Handy–Bessis bounds for a symmetric top in the potential 2 cos²θ − 40 cos⁴θ, with M = 2 and K = 1

A symmetric top, whose axis is at an angle θ to a field, has H = J² + V with V = 2 cos²θ − 40 cos⁴θ. Energies are in units of the rotational constant B, and leave out the constant (A − B)K². The angular momentum is M = 2 about the field and K = 1 about the axis, and J is not truncated. Bound the lowest level of this sector, E₀.

Bounds, including derived ones, are rounded outwards (lower ones down, upper ones up). Widths and widening factors come from the printed numbers, and keep two significant digits.

Let z = cos θ, with a prime for d/dz. The lowest state has no node, so μₜ = ∫zᵗ Gψ dz, with G = (1 − z)^(1/2) (1 + z)^(3/2), are the moments of a positive measure. For a test function Gh, (H − E)Gh = GR with
  R = (z² − 1)h″ + (6z − 2)h′ + (−40z⁴ + 2z² + 6 − E)h.
At E = E₀, ∫GRψ dz = 0. Taking h = zᵗ gives
  −40μₜ₊₄ + 2μₜ₊₂ + [(t + 2)(t + 3) − E]μₜ − 2tμₜ₋₁ − t(t − 1)μₜ₋₂ = 0
With μ₀ = 1, in terms of E, μ₁, μ₂ and μ₃,
  μ₄ = 0.15 − 0.025E + 0.05μ₂
  μ₅ = −0.05 + 0.3μ₁ − 0.025Eμ₁ + 0.05μ₃
  μ₆ = (−34 − E − 80μ₁ + 402μ₂ − 20Eμ₂)/800
  μ₇ = (−2 − 108μ₁ − Eμ₁ − 120μ₂ + 602μ₃ − 20Eμ₃)/800

Their Hankel matrix must be positive, also when weighted by 1 − z². For instance,
  μ₂μ₄ − μ₃² = 0.15μ₂ − 0.025Eμ₂ + 0.05μ₂² − μ₃² ≥ 0
Where that fails, some h has R > 0, which the integral above forbids at E₀. At E = −8,
  h = z⁶ − 2z⁵ + 1.7z⁴ − 0.8z³ + 0.4z² − 0.194z + 0.061
  h′ = 6z⁵ − 10z⁴ + 6.8z³ − 2.4z² + 0.8z − 0.194
  h″ = 30z⁴ − 40z³ + 20.4z² − 4.8z + 0.8
  R = −40z¹⁰ + 80z⁹ − 66z⁸ + 28z⁷ + 67.4z⁶ − 133.84z⁵ + 73.36z⁴ − 4.388z³ − 4.278z² − 0.68z + 0.442
R is positive for −1 < z < 1, with minimum 0.0052 at z ≈ 0.754. As h > 0 too, the local energy E + R/h exceeds E, and E₀ > −8 (Barta).
At E = −4,
  h = −z⁶ − 100z⁵ + 100z⁴ − 40z³ + 10z² − 20z + 7.5
  h′ = −6z⁵ − 500z⁴ + 400z³ − 120z² + 20z − 20
  h″ = −30z⁴ − 2000z³ + 1200z² − 240z + 20
  R = 40z¹⁰ + 4000z⁹ − 4002z⁸ + 1400z⁷ − 276z⁶ − 5268z⁵ + 5350z⁴ − 200z³ − 705z² − 120z + 95
R is positive for −1 < z < 1, with minimum 1.0 at z ≈ 0.816. Here h changes sign at z ≈ 0.404. Kept only where h < 0, so that hR < 0, the test function is a trial state of energy below E, so E₀ < −4.
The table has the best bounds found as more moments are used, each with an exactly checked h. Diagonalization guides the search for E. The interval's width is relative to the first excitation energy in this sector, E₁ − E₀ ≈ 13.0.

moments up to | matrix size | E₀ | width | seconds
z⁴ | 3 | [−32.1, 6.1] | 2.9 | 0.04
z⁶ | 4 | [−20.9, 4.4] | 1.9 | 0.04
z⁸ | 5 | [−10.9, 0.8] | 0.90 | 0.05
z¹⁰ | 6 | [−7.6, −4.9] | 0.21 | 0.05
z¹² | 7 | [−6.57, −6.08] | 0.038 | 0.06
z¹⁴ | 8 | [−6.357, −6.281] | 0.0058 | 0.07
z¹⁶ | 9 | [−6.323, −6.3127] | 7.9×10⁻⁴ | 0.1
z²⁰ | 11 | [−6.31755, −6.31742] | 1.0×10⁻⁵ | 0.1
z²⁴ | 13 | [−6.3174864, −6.3174854] | 7.7×10⁻⁸ | 0.2

With moments up to z¹²: leaving out the matrix weighted by 1 − z² widens the interval to [−182.3, −5.2], by a factor of 360.

Perturbation theory about the free top multiplies its lowest state by 1 + h₁ + h₂ + …, with
  h₁ = (192z + 183z² + 70z³ + 210z⁴)/189
  h₂ = (1365423960z + 1166445480z² + 1308513640z³ + 1050064365z⁴ + 1337992236z⁵ + 1040980500z⁶ + 276507000z⁷ + 458419500z⁸)/1072701630
Its partial sums, of the terms as rounded, compare with the best bounds on E₀ as follows.

order | energy term | sum | (sum − nearer bound)/(E₁ − E₀)
0 and 1 | 128/63 ≈ 2.03 | 2.03 | 0.64
2 | ≈ −4.72 | −2.69 | 0.28
3 | ≈ −5.28 | −7.97 | −0.13
4 | ≈ −3.86 | −11.83 | −0.42
5 | ≈ 0.49 | −11.34 | −0.39
6 | ≈ 6.68 | −4.66 | 0.13

Let E* be the lowest level for M = 3. With test functions (1 − z) (1 + z)² h,
  R = (z² − 1)h″ + (8z − 2)h′ + (−40z⁴ + 2z² + 12 − E)h
  −40μₜ₊₄ + 2μₜ₊₂ + [(t + 3)(t + 4) − E]μₜ − 2tμₜ₋₁ − t(t − 1)μₜ₋₂ = 0
  μ₄ = 0.3 − 0.025E + 0.05μ₂
  μ₅ = −0.05 + 0.5μ₁ − 0.025Eμ₁ + 0.05μ₃
  μ₆ = (−28 − E − 80μ₁ + 602μ₂ − 20Eμ₂)/800
At E = 5,
  h = z⁶ − z⁵ + 0.3z⁴ + 0.1z³ + 0.1z² − 0.05z + 0.06
  h′ = 6z⁵ − 5z⁴ + 1.2z³ + 0.3z² + 0.2z − 0.05
  h″ = 30z⁴ − 20z³ + 3.6z² + 0.6z + 0.2
  R = −40z¹⁰ + 40z⁹ − 10z⁸ − 6z⁷ + 81.6z⁶ − 76.8z⁵ − 6.9z⁴ + 21.2z³ − 1.58z² − 1.75z + 0.32
R is positive for −1 < z < 1, with minimum 0.025 at z ≈ 0.660. Also h > 0, so E* > 5.
At E = 10,
  h = −z⁴ − 6z³ − z² − 2.3z − 2.5
  h′ = −4z³ − 18z² − 2z − 2.3
  h″ = −12z² − 36z − 2
  R = 40z⁸ + 240z⁷ + 38z⁶ + 80z⁵ + 52z⁴ − 188.6z³ + 23z² + 17z + 1.6
R is positive for −1 < z < 1, with minimum 0.20 at z ≈ −0.135. Here h changes sign at z ≈ −0.644, so E* < 10.
Moments up to z²⁴ put E* in [6.8064901, 6.8064908], and E* − E₀ in [13.1239755, 13.1239772].